A Delsarte–Yudin test of orthogonal simplices with 2 and 5 vertices as a ground state of 1/r on S⁴

N = 7 classical particles lie on the unit sphere in ℝ⁵, and r is the chord between two. The energy E sums 1/r over all 21 pairs, and E₀ is its minimum. The candidate is the vertices of regular simplices of 2 and 5 points, centred at 0 in mutually orthogonal subspaces.

Bounds are rounded outwards (lower ones down, upper ones up). Unlike other decimals, differences from a bound (also as percentages) use its printed value, and shares of the slack are rounded so that they add up.

The simplices contain 1 pair with inner product −1 and 10 pairs with inner product −1/4, and the other 10 pairs are orthogonal.

With t = x·y = 1 − r²/2, a pair has f(t) = 1/(2 − 2t)^(1/2). The zonal polynomials of S⁴ are P₁ = t, P₂ = (5t² − 1)/4, P₃ = (7t³ − 3t)/4, P₄ = (21t⁴ − 14t² + 1)/8, … Decimals are calculated from unrounded values, and then rounded.
t | partners n (mean) | f | P₂ | P₃ | P₄
−1 | 2/7 | 0.5 | 1 | −1 | 1
−1/4 | 20/7 | 0.6324555 | −11/64 | 41/256 | 53/2048
0 | 20/7 | 0.7071068 | −1/4 | 0 | 1/8
So E/N = ½ Σ n f = 1.985089. The candidate's structure factors S_k = 1 + Σ n P_k are S₁ = 0, S₂ = 9/112, S₃ = 75/64, S₄ = 879/512, so it's a 1-design. Any configuration's S_k are sums of squares, and for h = Σ c_k P_k,
2E/N = 7c₀ − h(1) + Σ n (f − h) + Σ_(k≥1) c_k S_k.
A bound needs h ≤ f and c₁, c₂, … ≥ 0.

Interpolating f at its own −1, −1/4, −1/4, 0, 0 gives Newton coefficients 0.5, 0.1766074, 0.1018331, 0.08065802, 0.06855174, and h = 0.7652587 + 0.4321901 P₁ + 0.2456653 P₂ + 0.1048489 P₃ + 0.02611495 P₄. It proves E₀/N ≥ 1.89136, and misses the candidate by (c₂S₂ + c₃S₃ + c₄S₄)/2 ≈ 0.0937.

In an ideal 2-design, the 6 partners would have Σt = −1, Σt² = 2/5. Radau quadrature puts them at −1 and the root of 25t + 3, with weights 0.32, 5.68. The divided differences of f at −1, −3/25, −3/25 are
order 0: 0.5, 0.6681531, 0.6681531
order 1: 0.1910831, 0.2982826
order 2: 0.1218177
Newton's products expand as
t + 1 = 1 + P₁
(t + 1)(t + 3/25) = 8/25 + (28/25) P₁ + (4/5) P₂
So h = 0.7300647 + 0.3275189 P₁ + 0.09745415 P₂. The slack f − h = (t + 1)(t + 3/25)² f⁽³⁾(ξ)/6 is nonnegative, like every derivative of f. Hence E₀/N ≥ (7c₀ − h(1))/2 ≈ (7 × 0.7300647 − 1.155038)/2, and
1.97770 ≤ E₀/N ≤ 1.98509.

These bounds differ by 0.00739, which is 1.8% of the 0.415 saved over random positions. Of the slack, 19.8% comes from t = −1/4, 27.2% from t = 0 and 53.0% from S₂. The candidate is not a ground state: numerical descent reaches a verified E/N ≤ 1.98451, which is below the candidate's E/N by 0.00058, or 7.8% of the gap. So 1.97770 ≤ E₀/N ≤ 1.98451.

Lower degrees give 1.963 (degree 1, contacts at −0.167).